Counting the levels of a power plus a logarithm

In the continuum in three dimensions, H = −∇² + V(r) (ħ = 1, mass ½), with V(r) = r² − 15 ln r. For E = −1, −4 and −5.6, limit the number N(ℓ) of levels below E with angular momentum ℓ, and the total Σ(2ℓ + 1)N(ℓ).

Limits and their constants are rounded outwards to the digits shown (lower ones down, upper ones up), before being turned into whole counts. The tables' limits and the percentages come from the printed numbers.

In t = ln r, N(ℓ) counts the levels of −d²/dt² − q below −λ², where λ = ℓ + ½ and q = r²(E − V). At E = −1, q = −r² − r⁴ + 15r² ln r, which peaks at r ≈ 3.6 and vanishes at 1.17 and 4.72. As q ≤ 68.11 ≤ 8.5², only ℓ ≤ 7 can count (Hardy). Each nodal interval needs its own share of ∫q₊^p dt, where q₊ = max(q, 0) (Bargmann for p = 1, otherwise Glaser–Martin–Grosse–Thirring):
∫q₊ dt ≈ 45.198, times 1/2, gives N ≤ 22.60/λ
∫q₊² dt ≈ 2224.04, times 3/16, gives N ≤ 417.1/λ³
∫q₊⁴ dt ≈ 7317900, times 945/8192, gives N ≤ 844200/λ⁷
Solvable wells in t, with y ∝ r^b, give both limits. Morse's c + A(2y − y²) has ⌈(√A − √(λ² − c))/|b| − ½⌉ levels. Pöschl and Teller's c + Ay/(1 + y)² has ⌈(√(A + b²/4) − 2√(λ² − c))/b − ½⌉ levels. A negative count means none. Interval arithmetic proves:
(a) Aimed at ℓ = 0, y = (r/3.6)^(5/2) allows q ≥ −10.32 + 78(2y − y²), so N ≥ ⌈3.032 − 2√(λ² + 10.32)/5⌉.
(b) Aimed at ℓ = 5, y = (r/3.4)⁶ allows q ≤ 13.74 + 240y/(1 + y)², so N ≤ ⌈2.130 − √(λ² − 13.74)/3⌉ for λ² > 13.74.
(c) Aimed at ℓ = 0, y = (r/3.1)⁶ allows q ≤ 520y/(1 + y)², so N ≤ ⌈10/3 − λ/3⌉.
The table has the three integral limits that depend on λ, which are to be rounded down, and the lettered ones, which are to be rounded up. Then come the range that all the limits prove, and the true N from a validated node count.
ℓ | p=1 | p=2 | p=4 | (a) | (b) | (c) | proved | N
0 | 45.2 | 3340 | 109000000 | 1.73 | none | 3.17 | 2–4 | 2
1 | 15.1 | 124 | 49500 | 1.61 | none | 2.84 | 2–3 | 2
2 | 9.04 | 26.7 | 1390 | 1.40 | none | 2.50 | 2–3 | 2
3 | 6.46 | 9.73 | 132 | 1.13 | none | 2.17 | 2–3 | 2
4 | 5.03 | 4.58 | 22.6 | 0.82 | 1.28 | 1.84 | 1–2 | 1
5 | 4.11 | 2.51 | 5.55 | 0.48 | 0.78 | 1.50 | 1 | 1
6 | 3.48 | 1.52 | 1.73 | 0.13 | 0.36 | 1.17 | 1 | 1
7 | 3.02 | 0.99 | 0.64 | −0.24 | −0.04 | 0.84 | 0 | 0
The total, 65, is bracketed by 2 + 6 + 10 + 14 + 9 + 11 + 13 = 65 and 4 + 9 + 15 + 21 + 18 + 11 + 13 = 91. For ℓ ≤ 7, Bargmann alone allows 350, and all the integrals 248. Numerically, as λ rises from ½, N drops at λ ≈ 4.02 and 6.93. These have Σλ ≈ 10.95 and Σλ³ ≈ 397.8, which are 48% and 95% of their Lieb–Thirring limits, 22.60 and 417.1.

At E = −4, q = −4r² − r⁴ + 15r² ln r, which peaks at r ≈ 3.3 and vanishes at 1.52 and 4.18. As q ≤ 32.93 ≤ 6.5², only ℓ ≤ 5 can count. The integrals are about 18.009, 441.81 and 345730, so N ≤ 9.005/λ, 82.84/λ³ and 39890/λ⁷.
(a) Aimed at ℓ = 0, y = (r/3.2)^(5/2) allows q ≥ −13.94 + 45(2y − y²), so N ≥ ⌈2.183 − 2√(λ² + 13.94)/5⌉.
(b) Aimed at ℓ = 4, y = (r/3.2)⁶ allows q ≤ 5.24 + 112y/(1 + y)², so N ≤ ⌈4/3 − √(λ² − 5.24)/3⌉ for λ² > 5.24.
(c) Aimed at ℓ = 0, y = (r/2.9)⁸ allows q ≤ 248y/(1 + y)², so N ≤ ⌈1.532 − λ/4⌉.
ℓ | p=1 | p=2 | p=4 | (a) | (b) | (c) | proved | N
0 | 18.1 | 663 | 5110000 | 0.67 | none | 1.41 | 1–2 | 1
1 | 6.01 | 24.6 | 2340 | 0.57 | none | 1.16 | 1–2 | 1
2 | 3.61 | 5.31 | 65.4 | 0.38 | 0.999 | 0.91 | 1 | 1
3 | 2.58 | 1.94 | 6.20 | 0.13 | 0.46 | 0.66 | 1 | 1
4 | 2.01 | 0.91 | 1.07 | −0.16 | 0.05 | 0.41 | 0 | 0
5 | 1.64 | 0.50 | 0.27 | −0.48 | −0.33 | 0.16 | 0 | 0
The total, 16, is bracketed by 1 + 3 + 5 + 7 = 16 and 2 + 6 + 5 + 7 = 20.

At E = −5.6, q = −5.6r² − r⁴ + 15r² ln r, which peaks at r ≈ 3.1 and vanishes at 1.80 and 3.80. As q ≤ 16.98 ≤ 4.5², only ℓ ≤ 3 can count. The integrals are about 7.4336, 96.350 and 20367, so N ≤ 3.717/λ, 18.07/λ³ and 2350/λ⁷.
(a) Aimed at ℓ = 0, y = (r/3.1)³ allows q ≥ −9.54 + 26(2y − y²), so N ≥ ⌈1.199 − √(λ² + 9.54)/3⌉.
(b) Aimed at ℓ = 0, y = (r/2.9)⁸ allows q ≤ 84y/(1 + y)², so N ≤ ⌈0.750 − λ/4⌉.
ℓ | p=1 | p=2 | p=4 | (a) | (b) | proved | N
0 | 7.44 | 145 | 301000 | 0.15 | 0.63 | 1 | 1
1 | 2.48 | 5.36 | 138 | 0.05 | 0.38 | 1 | 1
2 | 1.49 | 1.16 | 3.86 | −0.13 | 0.13 | 0–1 | 0
3 | 1.07 | 0.43 | 0.37 | −0.36 | −0.12 | 0 | 0
The total, 4, is bracketed by 1 + 3 = 4 and 1 + 3 + 5 = 9.